Extinction rate of a population with double branching, drift and pair annihilation

Each site of an infinite chain is empty (0) or holds a particle (1). Strings of adjacent sites change as follows:
1 → 0 at rate 1
010 → 111 at rate 0.75
01 → 10 at rate 1
11 → 00 at rate 0.75
Bound the gap α above the empty state: the supremum of the rates at which the mean particle number decays exponentially from every finite start.

Bounds are rounded outwards (lower ones down, upper ones up). The percentage width comes from the printed bounds.

Let [w] count the occurrences of a pattern w, with * for any site, and let a prime denote the expected rate of change. Empty sites can be eliminated, as in [10] = [1] − [11]. Then
[1]′ = 0.5[1] − 4.5[11] + 1.5[111]
[11]′ = 1.5[1] − 6.75[11] + 2.5[1*1] − 1.5[111] − 0.75[1*11] − 0.75[11*1] + 1.5[1111]
[1*1]′ = 0.75[1] − 0.5[11] − 4[1*1] − 0.75[111] + 2.5[1**1] − 2.5[1*11] − 0.5[11*1] − 0.75[1**11] + 0.75[1*111] − 0.75[11**1] + 0.75[111*1]
[111]′ = 0.75[1] − 1.5[11] + 1.5[1*1] − 6.25[111] + [11*1] − 1.5[1111] − 1.5[11*11] + 1.5[11111]

Lower bounds. These equations need not close. It is enough to find a combination F, at least a multiple of the particle number, with F′ ≤ −γF in every finite configuration; then α ≥ γ.
- F = [1] has F′ = 0.5[1] − 4.5[11] + 1.5[111]. On the configurations 1, 11, 101, 111, 1001, 1011, 1101, 1111, −F′/F is −0.50, 1.75, −0.50, 2.00, −0.50, 1.00, 1.00, 2.13. In general −F′ + 0.5F = 3[11] + 1.5[011] ≥ 0, which does not show decay.
- F = 20[1] − 11[11] = 9[1] + 11[01] has F′ = −6.5[1] − 15.75[11] − 27.5[1*1] + 46.5[111] + 8.25[1*11] + 8.25[11*1] − 16.5[1111]. On the configurations 1, 11, 101, 111, 1001, 1011, 1101, 1111, −F′/F is 0.33, 0.99, 1.01, 0.84, 0.33, 1.11, 1.11, 0.75. In general −F′ − 0.32F = 0.1[1] + 0.27[11] + 10.75[011] + 19.25[101] + 8.25[0011] + 8.25[0101] ≥ 0, so α ≥ 0.32.
- F = 20[1] − 16[11] − 3[1*1] + 7[111] = 8[1] + 5[01] + 3[001] + 4[010] has F′ = −11[1] + 9[11] − 17.5[1*1] + 12.5[111] − 7.5[1**1] + 19.5[1*11] + 20.5[11*1] − 34.5[1111] + 2.25[1**11] − 2.25[1*111] + 2.25[11**1] − 10.5[11*11] − 2.25[111*1] + 10.5[11111]. On the configurations 1, 11, 101, 111, 1001, 1011, 1101, 1111, −F′/F is 0.55, 0.54, 1.07, 0.63, 0.74, 0.72, 0.70, 0.73. In general −F′ − 0.54F = 0.02[1] + 0.18[010] + 0.12[101] + 2.66[111] + 7[0101] + 3[1001] + 6[1010] + 2[1111] + 2.25[01001] + 6[01010] + 2.25[10010] ≥ 0, so α ≥ 0.54.

Upper bounds. Ending the process once its particles span more than 3 sites only speeds the decay. The shapes 1, 11, 101, 111 then have the generator G = [[−1.75,0,0,0.75], [2,−3.75,1,0], [2,1,−5.5,0], [1.5,2,1,−5.5]]. The vector f = (54, 53, 36, 50) has −Gf = (57, 54.75, 37, 52) ≤ 1.06f, so α ≤ 1.06. Widths 2, 4, 6, 9, 12 with f optimized give 1.75, 0.853, 0.711, 0.660, 0.6496 (the last in 5 s).

An F with F′ ≥ −γF likewise gives α ≤ γ. Linear programs over the patterns up to each length, verified in integers, give:
length | α ≥ | α ≤ | seconds
1 | fails (≈ −0.50) | 2.50 | 0.2
2 | 0.330 | 1.44 | 0.2
3 | 0.564 | 1.03 | 0.2
4 | 0.620 | 0.830 | 0.3
5 | 0.639 | 0.737 | 0.3
6 | 0.6449 | 0.694 | 0.7
8 | 0.6470 | 0.661 | 12

So 0.6470 ≤ α ≤ 0.6496, a width of 0.40% of the upper bound. Of the lengths tried, 2 is the first to prove exponential extinction.